Josephson array at offset charge 2/5 on the nbo net: moment bootstrap

On the infinite nbo net (the face and edge centres of a cubic lattice, with square-planar bonds), each site has a phase θ and an integer charge n = −i∂/∂θ. A site has 4 neighbours. With ν = n − 2/5 and θ_ij = θ_i − θ_j,
H = ½ Σ ν_i² − (1/3) Σ_⟨ij⟩ cos θ_ij.
Bound the ground-state energy per site, e.

Bounds and proved ranges are rounded outwards (lower ends down, upper ends up). Gaps come from the rounded bounds.

A first lower bound is an uncertainty relation. Let C + iS = (1/3) Σ_j exp i(θ − θ_j) around a site, so that C² + S² ≤ 16/9. For A = ν − i(1/2)S, A†A ≥ 0 reads ν² ≥ ½C − ¼S². A site's energy is at least ½ν² − ½C ≥ (1/8)C² − ¼C − 2/9, so e ≥ −25/72. Using instead ν² ≥ 0.16 and C ≤ 4/3 gives −44/75.

Trial states give the upper bounds −0.1514 from a mean-field product with ⟨n⟩ = 0.40 and |⟨exp iθ⟩| = 0.73; −0.1572 from a product of clusters of 4 sites.

The bootstrap works with the moments of a large periodic lattice's ground state, which stays a ground state when averaged over the space group, complex conjugation and the global phase. Let 1 be a neighbour of site 0, with a prime for another such neighbour, and average over the choices. Products are Weyl-ordered. Then
e = ½⟨ν²⟩ − (2/3)⟨cos(θ₀ − θ₁)⟩.
Minimizing this under constraints that the ground state obeys gives a lower bound. For any operators O, the matrix ⟨O†O′⟩ is positive (positivity), and ⟨[H, O]⟩ = 0 (stationarity). As no O can lower the energy, the matrix G(O, O′) = ½⟨O†[H, O′] + O′†[H, O]⟩ is positive too (stability). For example,
⟨[H, ν₀ exp i(θ₀ − θ₁)]⟩ = −1/6 − ½⟨cos(θ₁ − θ₁′)⟩ − ⟨ν₀ν₁ cos(θ₀ − θ₁)⟩ + ⟨ν₀² cos(θ₀ − θ₁)⟩ + (1/6)⟨cos(2θ₀ − 2θ₁)⟩ + ½⟨cos(2θ₀ − θ₁ − θ₁′)⟩ = 0
G(exp(iθ), exp(iθ)) = 1/2 + ⟨ν⟩
G(exp(−iθ), exp(−iθ)) = 1/2 − ⟨ν⟩
G(exp i(θ₀ − θ₁), exp i(θ₀ − θ₁)) = 1

The first rung is positivity for the operators 1, ν₀, and ν_j and exp ±iθ_0j for the 4 neighbours j of site 0. Later rungs add stationarity and stability, which grow with the moments in use, and these groups of operators (not counting any that the first rung has):
phases (17 operators): exp iθ within two steps
far (36 operators): ν and exp iθ_ij on bonds with an end within one step
two-step (36 operators): exp iθ_ik for two-step paths ijk that contain site 0
doubles (44 operators): exp 2iθ_ij on bonds at site 0, and exp ±i(θ_ji + θ_jk) for paths ijk that contain site 0
kicks (52 operators): exp iθ_i times 1, ν_i, ν_j or exp iθ_ij, and adjoints, on the same bonds
currents (16 operators): ν_i exp ±iθ_ij there
integers: ⟨O†N(N − 1)O′⟩ is positive for phase factors O, as N = n₀ or n₀ + n_j is a whole number
Each dual certificate is checked in interval arithmetic. Its residual is controlled by a priori bounds from ⟨ν²⟩ ≤ 1.5, which holds because e is at most the energy of n = 0.

Each row keeps the earlier constraints. Where there was a choice, the first column shows the gap that each candidate would leave, and the best was taken. Gaps to −0.1572 are relative to the best trial state's gain over the state n = 0, which is 0.08 + 0.1572 = 0.2372.
gap if added | added | moments | largest matrix | e ≥ | gap | seconds (other candidates excluded)
– | first rung | 14 | 14 | −0.2885 | 55% | 0.02
phases 55%, far 49%, two-step 43%, doubles 36%, kicks 31%, currents 31%, integers 55%, stationarity 55%, stability 55% | kicks | 48 | 26 | −0.2304 | 31% | 0.04
phases 31%, far 28%, two-step 29%, doubles 31%, currents 31%, integers 31%, stationarity 30%, stability 31% | far | 91 | 50 | −0.2248 | 28% | 0.06
phases 28%, two-step 27%, doubles 28%, currents 25%, integers 28%, stationarity 27%, stability 28% | currents | 123 | 66 | −0.2160 | 25% | 0.1
phases 25%, two-step 22%, doubles 21%, integers 22%, stationarity 22%, stability 25% | doubles | 270 | 110 | −0.2081 | 21% | 0.4
phases 21%, two-step 19%, integers 20%, stationarity 21%, stability 21% | two-step | 413 | 146 | −0.2028 | 19% | 0.9
phases 19%, integers 17%, stationarity 19%, stability 19% | integers | 519 | 146 | −0.1985 | 17% | 1
phases 17%, stationarity 17%, stability 17% | stationarity | 519 | 146 | −0.1971 | 17% | 0.7
phases 17%, stability 17% | phases | 519 | 146 | −0.1971 | 17% | 0.8
– | stability | 569 | 146 | −0.1971 | 17% | 1
The last rung has 36 stationarity equations. Its gap is 23% without currents, 20% without far, 19% without integers, 18% without two-step, 18% without doubles and still 17% without any one of stationarity, kicks, phases or stability.

Some optimal moments of the first and last rungs follow. They are uncertified, and quantities at an optimum use their unrounded values. Extremizing a moment on the last rung, with the energy held below the best trial state's, proves a range for it. A dash marks a first-rung moment that isn't in e.
moment | first rung | last rung | proved range
⟨ν⟩ | – | −0.01 | −0.19 to 0.21
⟨ν²⟩ | 0.25 | 0.39 | 0.30 to 0.55
⟨cos(θ₀ − θ₁)⟩ | 0.62 | 0.59 | 0.46 to 0.65
⟨ν₀ν₁⟩ | – | −0.07 | −0.18 to 0.03
⟨cos(2θ₀ − 2θ₁)⟩ | – | 0.11 | 0.02 to 0.17
The mean charge ⟨n⟩ = ⟨ν⟩ + 2/5 is strictly between 0 and 1, which excludes a Mott insulator of integer filling. In all, −0.1971 ≤ e ≤ −0.1572. Fitted to the last rung's moments, the operator A ≈ ν₀ + 0.015 − 0.34i Σ_j sin θ_0j + 0.066i Σ_j sin 2θ_0j has ⟨A†A⟩ = 0.016 before rounding, against 0.39 for its first term alone, so its square is a nearly tight constraint.

With kicks, far, currents, doubles and two-step added, at other Josephson couplings:
factor | e ≥ | trial state's e | ⟨ν⟩
1/4 | −0.009 | 0.067 | −0.39 to 0.39
1/2 | −0.046 | 0.007 | −0.33 to 0.33
2 | −0.633 | −0.590 | −0.29 to 0.29
4 | −1.639 | −1.570 | −0.37 to 0.37